Coupled CH₃ and CD₃ tops in 3,3-dimethyldiazirine

In 3,3-dimethyldiazirine (SMILES CC1(C)N=N1), top 1 is a CH₃ on C and top 2 a CD₃ on C. Let φᵢ be top i's angle from the potential's minimum, right-handed about the bond that points out to it. With pᵢ = −i∂/∂φᵢ, yᵢ = 1 − cos 3φᵢ and sᵢ = sin 3φᵢ, the model on the torus is, in cm⁻¹,

H = 5.45p₁² + 2.85p₂² − 0.19p₁p₂ + 191y₁ + 191y₂ + 34y₁y₂ − 22s₁s₂.

The potential was fitted to MP2/def2-TZVP energies of relaxed structures (rms error 7 cm⁻¹), and the kinetic terms come from the moments of inertia; the rounded numbers define H. Each pᵢ is conserved modulo 3. Let E(σ₁,σ₂) be the lowest level with pᵢ ≡ σᵢ, and bound E(0,0), E(1,0), E(0,1), E(1,1) and E(1,−1) well enough to order them. All claims are about this model, not about experiment.

Bounds, including derived ones and the separated tops' levels, are rounded outwards (lower ones down, upper ones up), unless marked ≈. The percentage comes from the printed numbers.

First separate the tops, using −0.19p₁p₂ ≥ −0.095(p₁² + p₂²), 34y₁y₂ ≥ 0 and −22s₁s₂ ≥ −11(s₁² + s₂²). Then H ≥ h₁ + h₂, with h₁ = 5.355p₁² + 191y₁ − 11s₁² and h₂ = 2.755p₂² + 191y₂ − 11s₂². Plane waves with a bounded tail give their two lowest levels from below: h₁ has 61.661 and 180.064 for σ = 0, and 61.675 and 179.627 for σ = ±1; h₂ has 44.715 and 131.726 for σ = 0, and 44.715 and 131.719 for σ = ±1. The sum of the two tops' lowest levels bounds a sector's lowest level. The smaller sum with one top excited, β, bounds its next level.

sector | separable bound | β
(0,0) | 106.376 | 193.387
(1,0) | 106.39 | 193.401
(0,1) | 106.376 | 193.38
(1,1) | 106.39 | 193.394
(1,−1) | 106.39 | 193.394

Against the upper bound E(0,0) ≤ 113.748723 found below, this is 7.37 too low (6.5% of E(0,0), in 400 ms), whereas the product state closest to the last Ritz vector below gives E(0,0) ≤ 113.821, 0.072 higher. Switching on one coupling at a time (uncertified), −0.19p₁p₂ moves the level by −0.0076 and leaves a slack of 1.3; 34y₁y₂ moves the level by 0.78 and leaves a slack of 0.78; −22s₁s₂ moves the level by −0.13 and leaves a slack of 5.3.

In waves with pᵢ = σᵢ + 3kᵢ, the diagonal is the kinetic energy plus 416, and the elements for a step in (p₁, p₂) are −112.5 for ±(3, 0), −112.5 for ±(0, 3), 14 for ±(3, 3) and 3 for ±(3, −3). Keep |kᵢ| ≤ M. The Ritz vector's mean and variance, evaluated exactly, go into Temple's inequality with β. In the table it first beats the separable bound at M = 3, where it is 113.8781 − 72.744/(193.387 − 113.8781) ≈ 112.963 for E(0,0). Differences between sectors are taken before the levels' bounds are rounded.

M | E(0,0) | E(1,0) − E(0,0) | E(0,1) − E(0,0) | E(1,1) − E(1,−1) | time
1 | [−52, 150] | [−218, 205] | [−211, 204] | [−233, 234] | 9 ms
2 | [101, 117] | [−17, 16] | [−16, 16] | [−19, 19] | 20 ms
3 | [112.96, 113.88] | [−1.1, 1.0] | [−1.2, 1.0] | [−1.4, 1.4] | 30 ms
4 | [113.723, 113.752] | [−0.018, 0.042] | [−0.047, 0.031] | [−0.06, 0.06] | 50 ms
5 | [113.74832, 113.74876] | [0.01246, 0.01336] | [−0.0008, 0.0007] | [−0.0010, 0.0010] | 90 ms
6 | [113.748719, 113.748723] | [0.012917, 0.012925] | [0.000132, 0.000147] | [−1.1×10⁻⁵, 1.0×10⁻⁵] | 100 ms
7 | [113.748722, 113.748723] | [0.012921, 0.012922] | [0.00014243, 0.00014251] | [−8×10⁻⁸, 5×10⁻⁸] | 200 ms
8 | [113.748722, 113.748723] | [0.012921, 0.012922] | [0.00014248, 0.00014249] | [−1.503×10⁻⁸, −1.460×10⁻⁸] | 200 ms
9 | [113.748722, 113.748723] | [0.012921, 0.012922] | [0.00014248, 0.00014249] | [−1.4816×10⁻⁸, −1.4814×10⁻⁸] | 300 ms

The sign of E(1,0) − E(0,0) is fixed at M = 5, the sign of E(0,1) − E(0,0) is fixed at M = 6 and the sign of E(1,1) − E(1,−1) is fixed at M = 8. The last row's bounds also put E(1,0) − E(0,1) in [0.012778, 0.012779] and E(1,1) − E(1,0) in [0.00014251, 0.00014252], so the order in 3,3-dimethyldiazirine is E(0,0) < E(0,1) < E(1,0) < E(1,1) < E(1,−1). The splitting E(1,0) − E(0,0) is 387.36 to 387.40 MHz. For independent tops the splittings would add; here the mean of E(1,±1) departs from that by an amount in [3.67×10⁻⁸, 3.68×10⁻⁸]. Alone, and uncertified, −0.19p₁p₂ would make E(1,1) − E(1,−1) equal to −2.2×10⁻⁸, and −22s₁s₂ to 7.8×10⁻¹¹.

Gaps and ratios use the printed bounds unless stated. Intermediate decimals and uncertified values are each rounded from full precision. The conclusions use the row M = 9.